Classical Heisenberg spins on the close-packed bilayer, with J₁, J₁′, J₂ and J₄

The infinite close-packed bilayer consists of the integer points (x, y, z) with z = 0 or 1 and x − y ≡ z mod 3, with metric R² = x² + xy + y² + 2z². Each site has a classical unit vector S in three dimensions, and H = Σ J Sᵢ·Sⱼ, counting each pair once, with couplings labelled by symmetry class.

class | R² | example | pairs per site
1 | 3 | (0,0,0) to (1,1,0), Δz = 0 | 3
1′ | 3 | (0,0,0) to (1,0,1), Δz = ±1 | 3/2
2 | 6 | (0,0,0) to (0,2,1) | 3/2
4 | 12 | (0,0,0) to (2,2,0) | 3

Bound the ground-state energy per site, E₀, for (J₁, J₁′, J₂, J₄) = (10, 5, 6, 10), (−4, 3, 1, 2), (3, 1, 1, −2) and (−3, −1, 1, 1).

Decimal bounds are rounded outwards (lower ones down, upper ones up). The field that saturates the spins is rounded up, and gaps come from the printed bounds.

The Luttinger–Tisza method relaxes |S| = 1 on every site to ⟨|S|²⟩ = 1 on average. The energy is then a quadratic form in Fourier modes, so E₀ ≥ min λ(k), where λ is the lowest eigenvalue of Λ = ½ Σ J e^(ik·r), summed over the separations r from one sublattice to another. Here k·r = ux + vy, and the sublattices are those of (0,0,0) and (1,0,1). The nonzero upper entries are
Λ₁₁ = Λ₂₂ = J₁(cos(2u−v) + cos(u+v) + cos(u−2v)) + J₄(cos(4u−2v) + cos(2u+2v) + cos(2u−4v))
Λ₁₂ = (1/2)J₁′(e^(iu) + e^(−iv) + e^(i(−u+v))) + (1/2)J₂(e^(i(2u−2v)) + e^(2iv) + e^(−2iu))

Symmetric points of the zone, with some exact eigenvalues, are:
k₁ = (0°, 0°): (6J₁ − 3J₁′ − 3J₂ + 6J₄)/2, (6J₁ + 3J₁′ + 3J₂ + 6J₄)/2
k₂ = (120°, 0°): (−3J₁ − 3J₄)/2 (×2)
k₃ = (120°, 60°): (J₁′ + 6J₄ − 2J₁ − 3J₂)/2, (3J₂ + 6J₄ − 2J₁ − J₁′)/2

For (10, 5, 6, 10), in terms of each class's mean C = ⟨Sᵢ·Sⱼ⟩, the energy per site is E = 30C₁ + (15/2)C₁′ + 9C₂ + 30C₄ ≥ −153/2. A squared sum of the spins a, b, c, … of a cluster is never negative, and averaging it over the cluster's symmetry images constrains these means. Brackets give the classes of its pairs. Elaborate squares can do better than simple ones, but are listed only where they match the best bound from λ.
On the equilateral triangle a (0,0,0), b (1,1,0), c (−1,2,0) [all pairs in class 1], ⟨|a + b + c|²⟩ = 3 + 6C₁, so L₁ = 1 + 2C₁ ≥ 0.
On the regular octahedron a (0,0,0), b (1,1,0), c (−1,2,0), d (1,0,1), e (−1,1,1), f (0,2,1) [ab, ac, bc, de, df, ef in class 1; ad, ae, bd, bf, ce, cf in 1′; af, be, cd in 2], ⟨|a + b + c + d + e + f|²⟩ = 6 + 12C₁ + 12C₁′ + 6C₂, so L₂ = 1 + 2C₁ + 2C₁′ + C₂ ≥ 0.
On the tetrahedron a (1,−2,0), b (3,0,0), c (−1,2,0), d (1,0,1) [ad, bd, cd in 2; ab, ac, bc in 4], ⟨|a + b + c + d|²⟩ = 4 + 6C₂ + 6C₄, so L₃ = 2 + 3C₂ + 3C₄ ≥ 0.
On (0,0,0), (2,2,0), (−2,4,0) [all pairs in class 4], ⟨|a + b + c|²⟩ = 3 + 6C₄, so L₄ = 1 + 2C₄ ≥ 0. So E + 247/8 = (45/4)L₁ + (15/4)L₂ + (7/4)L₃ + (99/8)L₄ ≥ 0.
In floating point, λ = 87/2, −30, 27/2 at the symmetric points. The least found is −30.1304, at k = (120°, 2.4°). A grid of N steps along each reciprocal period misses at most B(2π/N)²/8, where B sums bounds on Λ's second derivatives in those phases. With B = 658/3, the grids N = 8, 64, 8192 (refined only where needed, in interval arithmetic) have the least λ = −26.1066, −30.1123, −30.13035, and so prove E₀ ≥ −43.1, −30.38, −30.1304, in 0.2 s.
Coplanar spins at azimuth k·r + φ on the site at r (one φ for each sublattice), with k = (120°, 2.4°), φ = (0°, 60°), all at polar angle 90° (as whenever none is given), have C = (−0.49914, 0.02388, −0.04948, −0.49633) and E ≤ −30.1303. So −30.1304 ≤ E₀ ≤ −30.1303. Relative to the size of the upper bound, the gaps were 154% (bonds), 2.5% (squares) and 0.00033% (Luttinger–Tisza, all from the grid and rounding). The lower bound used only ⟨|S|²⟩ = 1, so it holds for every mode. The uniform mode has eigenvalue 153/2, so at magnetization M, E ≥ −30.1304 + 106.6304M², and a field h ≥ 213.27, which adds −hM, saturates the spins.

For (−4, 3, 1, 2), E = −12C₁ + (9/2)C₁′ + (3/2)C₂ + 6C₄ ≥ −24.
On (0,0,0), (1,1,0), (2,2,0) [ab, bc in 1; ac in 4], ⟨|a − 2b + c|²⟩ = 6 − 8C₁ + 2C₄, so L₅ = 3 − 4C₁ + C₄ ≥ 0.
On the square a (0,0,0), b (1,1,0), c (−1,1,1), d (0,2,1) [ab, cd in 1; ac, bd in 1′; ad, bc in 2], ⟨|a − b + c − d|²⟩ = 4 − 4C₁ + 4C₁′ − 4C₂, so L₆ = 1 − C₁ + C₁′ − C₂ ≥ 0.
On the sites of L₃, L₇ = ⟨|a + b + c + 2d|²⟩ = 7 + 12C₂ + 6C₄ ≥ 0.
On the sites of L₅, L₈ = ⟨|a − b + c|²⟩ = 3 − 4C₁ + 2C₄ ≥ 0. So E + 109/8 = (3/4)L₅ + (9/2)L₆ + (1/2)L₇ + (9/8)L₈ ≥ 0.
Here λ = −12, 3, 10 at the symmetric points. The least found is −13.0280, at k = (29.4°, 0°). With B = 158/3, the grids N = 8, 64, 8192 have the least λ = −12.9698, −13.0221, −13.02798, and so prove E₀ ≥ −17.1, −13.086, −13.0280.
Coplanar spins with k = (29.4°, 0°), φ = (0°, 180°) have C = (0.753485, −0.914143, −0.678685, 0.190919) and E ≤ −13.0279. So −13.0280 ≤ E₀ ≤ −13.0279. The gaps were 84% (bonds), 4.6% (squares) and 0.00077% (Luttinger–Tisza, all from the grid and rounding).

For (3, 1, 1, −2), E = 9C₁ + (3/2)C₁′ + (3/2)C₂ − 6C₄ ≥ −18.
On a (1,−2,0), b (2,−1,0), c (0,0,0), d (3,0,0), e (−2,1,0), f (2,2,0) [ab, ac, bc, bd, ce, df in 1; ae, bf, cd in a further class 3, with R² = 9; ad, be, cf in 4; af, de, ef in a further class 7, with R² = 21], ⟨|a + b + c − d − e − f|²⟩ = 6 + 4C₁ − 6C₄ − 6C₃ + 2C₇, so 3 + 2C₁ − 3C₄ − 3C₃ + C₇ ≥ 0. On a (1,−2,0), b (4,−2,0), c (0,0,0), d (3,0,0), e (−1,2,0), f (2,2,0) [ac, bd, ce, df in 1; ab, cd, ef in 3; ad, ae, bc, bf, cf, de in 4; af, be in 7], ⟨|b + 2d + f − a − 2c − e|²⟩ = 12 + 16C₁ − 12C₄ − 12C₃ − 4C₇, so 3 + 4C₁ − 3C₄ − 3C₃ − C₇ ≥ 0. On a (2,−1,0), b (0,0,0), c (3,0,0), d (1,1,0), e (−1,2,0), f (1,0,1) [ab, ac, ad, bd, be, cd, de in 1; af, bf, df in 1′; cf, ef in 2; ae, bc in 3; ce in 4], ⟨|3a + 3b + c + 3d + e − f|²⟩ = 30 + 78C₁ − 18C₁′ − 4C₂ + 2C₄ + 12C₃, so 15 + 39C₁ − 9C₁′ − 2C₂ + C₄ + 6C₃ ≥ 0. Adding these three cancels C₃ and C₇ and leaves L₉ = 21 + 45C₁ − 9C₁′ − 2C₂ − 5C₄ ≥ 0. So E + 10 = (11/8)L₂ + (5/36)L₉ + (29/72)(1 + C₂) + (191/36)(1 − C₄) ≥ 0.
Here λ = 0, −3/2, −10 at the symmetric points. The least found is −10, at k₃.
Collinear spins with k = (−60°, 60°), φ = (0°, 60°) have C = (−1/3, 1/3, −1, 1) and E = −10. So E₀ = −10. The gaps were 80% (bonds) and 0 (squares).

For (−3, −1, 1, 1), E = −9C₁ − (3/2)C₁′ + (3/2)C₂ + 3C₄ ≥ −15.
On the sites of L₆, ⟨|b + c − a − d|²⟩ = 4 − 4C₁ − 4C₁′ + 4C₂, so L₁₀ = 1 − C₁ − C₁′ + C₂ ≥ 0. So E + 57/8 = (3/4)L₅ + (9/8)L₈ + (3/2)L₁₀ ≥ 0.
Here λ = −6, 3, 4 at the symmetric points. The least found is −6.5625, at k = (34.2°, 17.1°). With B = 94/3, the grids N = 8, 64, 8192 have the least λ = −6.5355, −6.5625, −6.5625, and so prove E₀ ≥ −9.0, −6.601, −6.5626, in 0.6 s.
Coplanar spins with k = (34.2°, 17.1°), φ = (0°, 17.1°) have C = (0.75016177, 0.87508089, 0.62524266, 0.18790451) and E ≤ −6.5624. So −6.5626 ≤ E₀ ≤ −6.5624. The gaps were 129% (bonds), 8.6% (squares) and 0.0030% (Luttinger–Tisza, all from the grid and rounding).